Choosing N-representability conditions beyond P, Q and G: 6 electrons in 7 orbitals of Si₂²⁺ at 2.62 Å

Si₂²⁺, with its nuclei 2.62 Å apart along z. We keep 6 electrons in 7 localized RHF/cc-pVTZ orbitals, and freeze the other 20. Filled in the mean field: 1 = s(Si1), 2 = s(Si2), 3 = σ(Si1–Si2). Empty: 4 = p(Si1), 5 = σ*(Si1–Si2), 6 = outer π(Si1–Si2), 7 = outer σ(Si1–Si2). Outer orbitals lie beyond the valence shells.

H = Σ h_pq E_pq + ½ Σ (pq|rs)(E_pq E_rs − δ_qr E_ps), where E_pq = a_p†a_q + b_p†b_q, and a and b annihilate up and down electrons. Our bounds are for this finite model, defined by these rounded integrals, with h_pq = h_qp, (pq|rs) = (qp|rs) = (rs|pq) and all others zero. Repulsion integrals under 12 were replaced by their mean field. All energies are in millihartree.
h11 = −2303, h22 = −2303, h33 = −2476, h44 = −2014, h55 = −1977, h66 = −1790, h77 = −1747, h12 = −3, h13 = −165, h15 = −138, h17 = 21, h23 = −165, h25 = 138, h27 = 21, h37 = −122, h46 = −144
(11|11) = 452, (11|22) = 160, (11|33) = 294, (11|44) = 384, (11|55) = 291, (11|66) = 355, (11|77) = 291, (22|22) = 452, (22|33) = 294, (22|44) = 168, (22|55) = 291, (22|66) = 226, (22|77) = 291, (33|33) = 450, (33|44) = 293, (33|55) = 342, (33|66) = 364, (33|77) = 358, (44|44) = 378, (44|55) = 270, (44|66) = 345, (44|77) = 275, (55|55) = 310, (55|66) = 306, (55|77) = 306, (66|66) = 374, (66|77) = 311, (77|77) = 321
(13|13) = 23, (14|14) = 81, (15|15) = 41, (16|16) = 31, (17|17) = 22, (23|23) = 23, (25|25) = 41, (27|27) = 22, (34|34) = 14, (35|35) = 77, (36|36) = 55, (37|37) = 60, (45|45) = 13, (46|46) = 53, (47|47) = 16, (56|56) = 24, (57|57) = 41
(11|15) = −23, (11|25) = −32, (11|35) = 85, (11|46) = −33, (11|57) = −61, (22|15) = 32, (22|25) = 23, (22|35) = −85, (22|46) = 31, (22|57) = 61, (33|13) = 41, (33|15) = 48, (33|23) = 41, (33|25) = −48, (33|37) = 98, (33|46) = 57, (44|17) = −14, (44|25) = −30, (44|35) = 67, (44|37) = 18, (44|57) = −41, (55|13) = 15, (55|15) = 20, (55|23) = 15, (55|25) = −20, (55|37) = 37, (55|46) = 22, (66|13) = 24, (66|15) = 20, (66|23) = 20, (66|25) = −35, (66|35) = 48, (66|37) = 48, (66|46) = 24, (66|57) = −22, (77|13) = 18, (77|15) = 22, (77|23) = 18, (77|25) = −22, (77|37) = 51, (77|46) = 25
(13|15) = 28, (13|17) = −12, (13|37) = 21, (13|46) = 29, (14|16) = −24, (14|36) = 40, (14|47) = −26, (14|56) = 33, (15|17) = −20, (15|37) = 23, (15|46) = 37, (15|57) = 21, (16|34) = 13, (16|45) = 13, (23|25) = −28, (23|27) = −12, (23|37) = 21, (25|27) = 20, (25|37) = −23, (25|57) = 21, (34|36) = 22, (34|45) = 12, (35|57) = −24, (36|45) = 14, (36|56) = 21, (37|46) = 25, (46|57) = 18

How cheaply can we bound the energy E of the lowest singlet to within 0.7? The variational 2-RDM (two-electron reduced density matrix) lower bound, or bootstrap, is a semidefinite program. Its unknowns are the one- and two-body moments (expectation values), and it minimizes ⟨H⟩ under conditions that the true state meets. The moments that it finds, the minimizer, need not be those of any state. They can be taken real, and averaged over spin rotations and the changes of orbitals' signs that leave H unchanged. We start with the sum rules ⟨N⟩ = 6, ⟨E_pq N⟩ = 6⟨E_pq⟩ and ⟨S²⟩ = 0, and with ⟨O†O⟩ ≥ 0 for every O that removes two electrons (the P condition), adds two (Q) or moves one (G). At each step we try further conditions, going on to larger ones, up to a limit, if none gains much. We shortlist them by their results, and from that list keep the cheapest that meets the target, or else the cheapest that gains at least half as much as the best.

For orbital 1, say, α1 = a1†a1, β1 = b1†b1, α1′ = 1 − α1, n1 = E11, m1 = 2 − n1, S1 is its spin, and s1 and d1 project on single and double occupation. A configuration lists the number of electrons in each orbital. The upper bound comes from a trial state, here the lowest singlet eigenvector, at −9955.30. Its main configurations, with their weights rounded down, are 2220000 92.4%, 0222000 2.4%, 2200200 1.1%, 1212000 0.77%, 1211010 0.44%, 2202000 0.39%. Numbers are computed in floating point unless they are called proved. Proved bounds are rounded outwards. Unproved energies and gains can be off by 1 in their last digit, as we round them so that they add up. Working uses the printed numbers, an expectation value given without working uses the unrounded moments, and a 0 may be a small number rounded.

Step 1. P, Q and G give −9964.44, which leaves a gap of 9.14. We show a few of the moments, rounded, in units of 10⁻⁴. We mostly pick ones that differ a lot from the trial state's, or that a test below depends on.
moment | meaning | trial state | minimizer
d6 | outer π(Si1–Si2) doubly occupied | 20 | 51
m3 | holes in σ(Si1–Si2) | 613 | 1015
n4 | electrons in p(Si1) | 847 | 1374
m1n4 | holes in s(Si1) times electrons in p(Si1) | 1271 | 1571
S4·S6 | spin correlation of p(Si1) and outer π(Si1–Si2) | −47 | −79
E31 | an electron from s(Si1) to σ(Si1–Si2) | 378 | 510
E32 | an electron from s(Si2) to σ(Si1–Si2) | 170 | 357
Against the trial state, the minimizer changes the terms of H that move no electrons by +26.5. Among the others, it saves most on moving an electron from s(Si2) to σ(Si1–Si2) (−5.1), then an electron from σ(Si1–Si2) to σ*(Si1–Si2) (−3.6), then an electron from s(Si1) to σ(Si1–Si2) (−3.6).
With K = n4 + n5 + n6 + n7 electrons excited, ⟨K(K − 1)⟩/⟨K⟩ would be 1 for double excitations alone. It is 1.05 in the trial state and 1.53 in the minimizer, whose excitations come in larger bunches.

Erdahl's T1 condition is ⟨O†O + OO†⟩ ≥ 0 for any sum O of products of three annihilators. The three-body terms cancel. T2 is like T1, but for products of a creator followed by two annihilators. The negative eigenvalues of the whole T1 matrix, over spin orbitals, add up to −2402 in those units, with most weight on products of the orbitals 235 (9%), 146 (9%), 145 (9%) and 147 (6%). Those of T2 add up to −10862, led by 2†14 (3%), 3†14 (3%), 1†13 (2%) and 1†14 (2%).

To find the numbered tests, we scan thousands of simple inequalities at the minimizer, and pick a few that it breaks, favouring short ones with a large estimated gain. For contrast, we sometimes add one that it meets.

(1) An odd number of electrons in p(Si1) leaves a net spin. With Y = n4 − 1 and T = S4 + 2 S6, Y + 2Tz is odd, so its square is at least 1, and averaging over rotations gives 3Y² + 4T² ≥ 3.
⟨Y²⟩ = ⟨1 − n4 + 2 d4⟩ = 10000 − 1374 + 2(464) = 9554
⟨T²⟩ = ⟨¾ s4 + 3 s6 + 4 S4·S6⟩ = ¾(446) + 3(87) + 4(−79) = 279.5
⟨3Y² + 4T² − 3⟩ = 3(9554) + 4(279.5) − 30000 = −220, which is impossible. The trial state gives 245. Mixing in 220/465 ≈ 47% of the trial state would repair it, so alone it can close at most that much of the gap.

(2) An orbital that is empty or doubly occupied acts as a spin ½ (Anderson's pseudospin), which adding a pair flips. W = ¼[(n4 − 1)(n5 − 1) + (E45² + E54²)] is a product of the pseudospins of p(Si1) and σ*(Si1–Si2). It is ¼ or −¾ if neither is singly occupied, and otherwise 0. So W ≤ ¼(1 − s4).
⟨¼(1 − s4) − W⟩ = ⟨¼ n5 + ½ d4 − ¼ n4n5 − ½ E54²⟩ = ¼(551) + ½(464) − ¼(393) − ½(436) = 53.5, so it holds. The trial state gives 121.

(3) This tests the amplitude for moving an electron from s(Si1) to σ(Si1–Si2) with the T1 operators u = a1a4a6 and v = a3a4a6, writing (u,v) for ⟨u†v + vu†⟩.
(u,u) = ⟨α1α4α6 + α1′α4′α6′⟩ = ⟨½ m1 − ¼ m1n4 − ¼ m1n6 + ¼ n4n6 + ⅓ S1·S4 + ⅓ S1·S6 + ⅓ S4·S6⟩ = ½(902) − ¼(1571) − ¼(213) + ¼(143) + ⅓(−50) + ⅓(13) + ⅓(−79) ≈ 2.1
(v,v) = ⟨α3α4α6 + α3′α4′α6′⟩ = ⟨½ m3 − ¼ m3n4 − ¼ m3n6 + ¼ n4n6 + ⅓ S3·S4 + ⅓ S3·S6 + ⅓ S4·S6⟩ = ½(1015) − ¼(1040) − ¼(285) + ¼(143) + ⅓(−92) + ⅓(−42) + ⅓(−79) = 141
(u,v) = ⟨−a3†a1 + a3†a1α4 + a3†a1α6⟩ = ⟨−½ E31 + ⅙ E31n4 + ⅙ E31n6 − ⅙ E41E34 − ⅙ E61E36⟩ = −½(510) + ⅙(674) + ⅙(−33) − ⅙(−359) − ⅙(−49) ≈ −80
For O = 5u + 2v, (O,O) = 25(2.1) + 4(141) + 20(−80) = −983.5, which is impossible. The trial state gives 762.

T2′ extends T2 by letting each of its two squares add its own single annihilators, on any of the same orbitals, to O. Braces limit O to some orbitals. Three sets in braces give the orbitals for each of O's three factors. Doublet or quartet limits O to that spin. A triangle inequality says that the probabilities of an occupation pattern on three spin orbitals and of its opposite have a nonnegative sum.
A condition's cost is its number of Lagrange multipliers: one for an equation or inequality, and r(r + 1)/2 for each spin block with r rows, which makes 3724 for P, Q and G. Its least eigenvalue is that of its matrix at the current minimizer, in the moments' units, with a row for each distinct product of operators. Its gain is the rise in the bound when we add it and solve again.
To search for good orbitals for a type of condition, we estimate the gains of many choices, solve with up to three of the most promising, and list the best. Other candidates may just take the orbitals of a numbered test. In all we solve with 17 conditions, and list 9.
condition | cost | least eigenvalue | gain
(1) alone | 1 | – | 0.04
(3) with any coefficients | 3 | −34 | 0.43
(1) for every choice of orbitals | 42 | – | 0.04
T2′ on {4,6} | 81 | −12 | 0.06
T2 on {3,4,6} | 423 | −21 | 0.25
T2 on {1,2,3,5}†{1,3}{4,6} | 664 | −52 | 0.93
all triangle inequalities | 728 | −9.1 | 0.04
quartet T2 on {1,3,4,6}†{1,3,4,6}{2,3,4,6} | 820 | −48 | 1.75
doublet T1 on {4,6}{1,3,5}{1,2,3,5,7} | 903 | −78 | 1.78
We keep T2 on {1,2,3,5}†{1,3}{4,6}, and the gap falls to 8.21.

Step 2.
moment | meaning | trial state | minimizer
d6 | outer π(Si1–Si2) doubly occupied | 20 | 46
m3 | holes in σ(Si1–Si2) | 613 | 947
n4 | electrons in p(Si1) | 847 | 1300
S4·S6 | spin correlation of p(Si1) and outer π(Si1–Si2) | −47 | −72
E32 | an electron from s(Si2) to σ(Si1–Si2) | 170 | 320
⟨K(K − 1)⟩/⟨K⟩ is 1.55, against 1.05 in the trial state.

The negative eigenvalues of T1 add up to −1664, led by 145 (9%), 257 (7%), 235 (7%) and 237 (5%). Those of T2 add up to −9072, led by 5†36 (2%), 5†35 (2%), 3†25 (2%) and 5†37 (2%).

(4) The spin of outer π(Si1–Si2) can't pair fully with σ(Si1–Si2) and p(Si1) at once. They have spin j ≤ 1, and its product with a spin ½ is at least −(j + 1)/2. So S6·(S3 + S4) ≥ −s6.
⟨s6 + S3·S6 + S4·S6⟩ = 77 + (−35) + (−72) = −30, which is impossible. The trial state gives 10.2. So alone it can close at most 30/40.2 ≈ 75% of the gap.

(5) This tests the amplitude for moving two electrons from σ(Si1–Si2) and p(Si1) to s(Si1) and outer π(Si1–Si2) with the T2 operators u = b6†a4a6 and v = b3†a1a6.
(u,u) = ⟨α4α6β6′ + α4′α6′β6⟩ = ⟨½ n6 − d6 + ⅔ S4·S6⟩ = ½(170) − 46 + ⅔(−72) = −9, which is already impossible
(v,v) = ⟨α1β3′α6 + α1′β3α6′⟩ = ⟨½ m1 − ¼ m1m3 − ¼ m1n6 + ¼ m3n6 + ⅓ S1·S3 + ⅓ S1·S6 + ⅓ S3·S6⟩ = ½(927) − ¼(484) − ¼(206) + ¼(257) + ⅓(−105) + ⅓(10) + ⅓(−35) ≈ 312
(u,v) = ⟨−a1†b6†b3a4⟩ = ⟨−⅙ E13E64 − ⅓ E63E14⟩ = −⅙(−140) − ⅓(249) ≈ −60
For O = 5u + v, (O,O) = 25(−9) + 312 + 10(−60) = −513, which is impossible. The trial state gives 134. So alone it can close at most 513/647 ≈ 79% of the gap.

We solve with 17 conditions, and list 8.
condition | cost | least eigenvalue | gain
(5) alone | 1 | – | 0.26
(4) alone | 1 | – | 0.16
T2 on {4,6} | 39 | −11 | 0.07
T2 on {3,6}†{6}{1,4} | 46 | −20 | 0.26
T2′ on {3,6}†{3,6}{1,3,4} | 520 | −24 | 0.42
doublet T1 on {1,3,5}{1,2,3,5}{2,3,5,7} | 630 | −34 | 1.08
T2 on {2,3,4,6}†{1,4}{3,6} | 664 | −26 | 0.50
quartet T2 on {1,3,5,7}†{1,3,5,7}{2,3,5,7} | 820 | −45 | 1.81
We keep doublet T1 on {1,3,5}{1,2,3,5}{2,3,5,7}, and the gap falls to 7.13.

Step 3.
moment | meaning | trial state | minimizer
d6 | outer π(Si1–Si2) doubly occupied | 20 | 49
m3 | holes in σ(Si1–Si2) | 613 | 899
n4 | electrons in p(Si1) | 847 | 1221
S2·S6 | spin correlation of s(Si2) and outer π(Si1–Si2) | 0 | 19
E32 | an electron from s(Si2) to σ(Si1–Si2) | 170 | 311
⟨K(K − 1)⟩/⟨K⟩ is 1.45, against 1.05 in the trial state.

The negative eigenvalues of T1 add up to −1239, led by 145 (11%), 236 (7%), 246 (4%) and 237 (4%). Those of T2 add up to −7336, led by 5†36 (2%), 6†46 (2%), 6†36 (2%) and 3†26 (2%).

(6) W = S4·S6 − S2·S6 vanishes unless outer π(Si1–Si2) has an unpaired electron. If only orbital 4 has one too, W ≥ −¾, and if only 2 has, W ≥ −¼. If both have, W is 0 in the quartet and ±½√3 in the doublets. So, rounding down, W ≥ −⅞ s6.
⟨⅞ s6 + S4·S6 − S2·S6⟩ = ⅞(67) + (−64) − 19 ≈ −24.4, which is impossible. The trial state gives 26. So alone it can close at most 24.4/50.4 ≈ 48% of the gap.

We solve with 30 conditions, and list 12. From a long list like this one we also drop some at random, but never the best of all.
condition | cost | least eigenvalue | gain
(6) alone | 1 | – | 0.04
(6) for every choice of orbitals | 210 | – | 0.06
T2 on {3,4,6} | 423 | −20 | 0.24
T2′ on {3,4,6} | 606 | −20 | 0.24
T2′ on {3,4,6}†{1,4}{3,6} | 606 | −27 | 0.45
quartet T2 on {1,3,5,7}†{1,3,5,7}{2,3,5,7} | 820 | −33 | 1.42
T1 on {1,2,3,5,7} | 875 | −14 | 0.39
doublet T1 on {4,6}{1,3,5}{1,2,3,5,7} | 903 | −54 | 1.23
T2′ on {3,4,6}†{1,6}{1,2,3,4,6} | 1942 | −28 | 0.52
T1 on {1,3,4,5,6,7} | 2695 | −52 | 1.79
quartet T2 on {1,2,3,4,5,6,7}†{1,3,4,5,6}{2,3,4,5,6} | 5565 | −43 | 3.18
all of T1 | 6958 | −61 | 4.21
We keep quartet T2 on {1,2,3,4,5,6,7}†{1,3,4,5,6}{2,3,4,5,6}, and the gap falls to 3.95.

Step 4.
moment | meaning | trial state | minimizer
m3 | holes in σ(Si1–Si2) | 613 | 773
n4 | electrons in p(Si1) | 847 | 1060
m2n4 | holes in s(Si2) times electrons in p(Si1) | 33 | 206
E31 | an electron from s(Si1) to σ(Si1–Si2) | 378 | 433
E32 | an electron from s(Si2) to σ(Si1–Si2) | 170 | 250
Against the trial state, the minimizer changes the terms of H that move no electrons by +11.9. Among the others, it saves most on moving an electron from s(Si2) to σ(Si1–Si2) (−2.1), then an electron from s(Si1) to σ(Si1–Si2) (−1.5), then an electron from σ(Si1–Si2) to σ*(Si1–Si2) (−1.4).
⟨K(K − 1)⟩/⟨K⟩ is 1.35, against 1.05 in the trial state.

The negative eigenvalues of T1 add up to −402, led by 145 (10%), 237 (8%), 245 (5%) and 247 (4%). Those of T2 add up to −1951, led by 5†37 (4%), 3†25 (2%), 5†27 (2%) and 5†36 (2%).

We solve with 9 conditions, and list 4.
condition | cost | least eigenvalue | gain
T2 on {3,5,7}†{1,3,7}{2,5,7} | 1626 | −8.2 | 0.09
T2′ on {1,3,5,7} | 2928 | −24 | 0.40
T2′ on {1,2,3,5,7}†{1,2,3}{3,5,7} | 5380 | −21 | 0.53
all of T1 | 6958 | −32 | 1.60
We keep all of T1, and the gap falls to 2.35.

Step 5.
moment | meaning | trial state | minimizer
m3 | holes in σ(Si1–Si2) | 613 | 717
n4 | electrons in p(Si1) | 847 | 984
S3·S4 | spin correlation of σ(Si1–Si2) and p(Si1) | 11 | −23
E32 | an electron from s(Si2) to σ(Si1–Si2) | 170 | 227
E53 | an electron from σ(Si1–Si2) to σ*(Si1–Si2) | 198 | 171
⟨K(K − 1)⟩/⟨K⟩ is 1.24, against 1.05 in the trial state.

The negative eigenvalues of T2 add up to −682, led by 5†37 (4%), 5†36 (4%), 5†27 (3%) and 7†57 (3%).

We solve with 11 conditions, and list 7.
condition | cost | least eigenvalue | gain
T2′ on {3,5,7}†{1,3}{1,2,3,5} | 1201 | −9.8 | 0.24
T2 on {2,3,5,7} | 2380 | −5.8 | 0.03
T2′ on {1,2,3,5,7}†{1,2,3}{3,5,7} | 5380 | −4.4 | 0.13
quartet T2 on {1,3,5,6,7}†{1,3,4,5,6,7}{2,3,4,5,6,7} | 5565 | −6.0 | 0.23
quartet T2 on {1,2,3,5,6,7}†{1,3,4,5,6,7}{2,3,4,5,6,7} | 8001 | −6.9 | 0.40
T2 on {1,2,3,5,7} | 9150 | −13 | 0.33
T2′ on {1,2,3,5,7} | 10455 | −22 | 0.76
We keep quartet T2 on {1,2,3,5,6,7}†{1,3,4,5,6,7}{2,3,4,5,6,7}, and the gap falls to 1.95.

Step 6.
moment | meaning | trial state | minimizer
m3 | holes in σ(Si1–Si2) | 613 | 705
n4 | electrons in p(Si1) | 847 | 969
S3·S4 | spin correlation of σ(Si1–Si2) and p(Si1) | 11 | −18
E32 | an electron from s(Si2) to σ(Si1–Si2) | 170 | 224
E53 | an electron from σ(Si1–Si2) to σ*(Si1–Si2) | 198 | 171
⟨K(K − 1)⟩/⟨K⟩ is 1.22, against 1.05 in the trial state.

The negative eigenvalues of T2 add up to −357, led by 5†36 (4%), 5†37 (3%), 5†35 (3%) and 4†16 (3%).

We solve with 7 conditions, and list 6.
condition | cost | least eigenvalue | gain
T2′ on {1,3,5,7}†{1,2,3}{1,2,3,5} | 2785 | −6.9 | 0.18
T2 on {1,2,3,5,7} | 9150 | −7.2 | 0.08
T2′ on {1,2,3,5,7} | 10455 | −14 | 0.47
quartet T2 | 10878 | −3.9 | 0.12
T2′ on {1,3,4,5,6,7} | 30201 | −28 | 0.94
T2 on {1,3,4,5,6,7}†{1,5,6,7}{1,2,3,4,5,6,7} | 34806 | −4.9 | 0.08
We keep T2′ on {1,2,3,5,7}, and the gap falls to 1.48.

Step 7.
moment | meaning | trial state | minimizer
m3 | holes in σ(Si1–Si2) | 613 | 698
n4 | electrons in p(Si1) | 847 | 957
m3n4 | holes in σ(Si1–Si2) times electrons in p(Si1) | 428 | 563
E31 | an electron from s(Si1) to σ(Si1–Si2) | 378 | 420
E32 | an electron from s(Si2) to σ(Si1–Si2) | 170 | 220
Against the trial state, the minimizer changes the terms of H that move no electrons by +5.93. Among the others, it saves most on moving an electron from s(Si2) to σ(Si1–Si2) (−1.29), then an electron from s(Si1) to σ(Si1–Si2) (−1.08), then an electron from σ(Si1–Si2) to σ*(Si1–Si2) (−0.73).

The negative eigenvalues of T2 add up to −218, led by 4†16 (5%), 5†36 (3%), 1†11 (3%) and 6†36 (3%).

condition | cost | least eigenvalue | gain
quartet T2 | 10878 | −2.1 | 0.08
T2′ on {1,3,4,5,6,7} | 30201 | −24 | 0.71
T2′ on {1,3,4,6,7}†{1,3,4,6,7}{1,2,3,4,5,7} | 32545 | −12 | 0.31
We keep T2′ on {1,3,4,5,6,7}, and the gap falls to 0.77.

Step 8.
moment | meaning | trial state | minimizer
m2 | holes in s(Si2) | 124 | 144
m3 | holes in σ(Si1–Si2) | 613 | 650
n4 | electrons in p(Si1) | 847 | 905
E31 | an electron from s(Si1) to σ(Si1–Si2) | 378 | 396
E32 | an electron from s(Si2) to σ(Si1–Si2) | 170 | 199

The negative eigenvalues of T2 add up to −84, led by 5†36 (4%), 6†36 (3%), 1†15 (3%) and 1†13 (3%).

condition | cost | least eigenvalue | gain
all triangle inequalities | 728 | 6.6 | 0.00
quartet T2 | 10878 | −1.1 | 0.02
T2 on {1,2,3,4,5,7} | 27531 | −1.1 | 0.01
T2′ on {1,3,4,6,7}†{1,3,4,6,7}{1,2,3,4,5,7} | 32545 | −1.5 | 0.02
all of T2 | 69874 | −4.9 | 0.59
The last addition has cut the gain of T2′ on {1,3,4,6,7}†{1,3,4,6,7}{1,2,3,4,5,7} from 0.31 to 0.02. We keep all of T2, and the gap falls to 0.18.

These eight additions cost 132348, and meet the target. Leaving out each addition in turn would lose 0.00, 0.00, 0.00, 0.00, 0.00, 0.00, 0.00 and 0.59. So T2′ on {1,3,4,5,6,7}, the costliest that the target can spare, could now be dropped, which would save 30201 and leave a gap of 0.18. For comparison, P, Q and G would leave 2.92 with all of T1 at a cost of 6958, or 0.18 with all of T2′ at a cost of 74781.

For the conditions that we kept, the Lagrange multipliers write H as a constant plus terms with nonnegative expectation values (a sum-of-squares certificate, too long to print). Rounding them and the trial state, checking in exact arithmetic and rounding the result outwards proves −9955.49 ≤ E ≤ −9955.30.
Evaluating the certificate in the trial state shows where the remaining gap is, rounded so as to add up: 0.01 in Q, 0.02 in G, 0.01 in all of T1 and 0.14 in all of T2. The other conditions have under 0.01 each.